Bazley's bounds for two particles in a two-dimensional trap, with Rydberg-dressed repulsion

Two particles in ℝ² have H = ½(p₁² + p₂² + r₁² + r₂²) + V in oscillator units, with V = 500/(64 + r⁶) at distance r. E is the lowest level with relative angular momentum 5 (as for polarized fermions) and an unexcited centre of mass.

Bounds are rounded outwards (lower ones down, upper ones up). Gaps come from the printed numbers.

Write the state as f(r) times the free r⁵ exp(−r²/4). On f, H = 7 + K + V, and means ⟨…⟩ have the weight r¹¹ exp(−r²/2). Here Krᵏ = k rᵏ − k(k + 10) rᵏ⁻², so Kr² = −24 + 2r². ⟨Krᵏ⟩ = 0 gives ⟨r²⟩ = 12, ⟨r⁴⟩ = 168, ⟨r⁶⟩ = 2688, ⟨r⁸⟩ = 48384 and ⟨r¹⁰⟩ = 967680.

K has eigenfunctions f₀ = 1 and f₁ = 1 − (1/12)r², at 0 and 2, and ⟨f₁²⟩ = ⟨1 − (1/6)r² + (1/144)r⁴⟩ = 1 − 2 + 7/6 = 1/6. If P projects on the first n, Schwarz's inequality gives Bazley's V ≥ P(PV⁻¹P)⁻¹P. K plus this smaller operator is an n × n matrix with all other levels untouched, so its levels are lower bounds. V⁻¹ = (64 + r⁶)/500 needs
⟨f₀|64 + r⁶|f₀⟩ = ⟨64 + r⁶⟩ = 64 + 2688 = 2752
⟨f₀|64 + r⁶|f₁⟩ = ⟨64 − (16/3)r² + r⁶ − (1/12)r⁸⟩ = 64 − 64 + 2688 − 4032 = −1344
⟨f₁|64 + r⁶|f₁⟩ = ⟨64 − (32/3)r² + (4/9)r⁴ + r⁶ − (1/6)r⁸ + (1/144)r¹⁰⟩ = 4064/3.
Normalized, V⁻¹ ≈ [[5.504, −6.584], [−6.584, 16.26]], which is inverted before rounding.
n = 1 gives the level 500/2752 ≈ 0.182 < 2, so E − 7 ≥ 0.181.
For n = 2, inverting and adding K gives [[0.3525, 0.1428], [0.1428, 2.1193]], with lowest eigenvalue 1.2359 − √(0.8834² + 0.1428²) ≈ 0.341 < 4, so E − 7 ≥ 0.341.

Rayleigh–Ritz in the same functions gives upper bounds. Here are the bounds on E − 7, with gaps relative to V's shift of this level, about 0.476.
n | lower | upper | gap
1 | 0.181 | 0.649 | 98%
2 | 0.341 | 0.495 | 32%
4 | 0.460 | 0.477 | 3.6%
8 | 0.47554 | 0.47615 | 0.13%
16 | 0.476060 | 0.476079 | 0.0040%
32 | 0.47607767 | 0.47607779 | 2.5×10⁻⁵%
Inner projections and Rayleigh–Ritz on 24 powers of r, odd ones included (0.28 s), give 0.476077758 ≤ E − 7 ≤ 0.476077781. Altogether 7.476077758 ≤ E ≤ 7.476077781.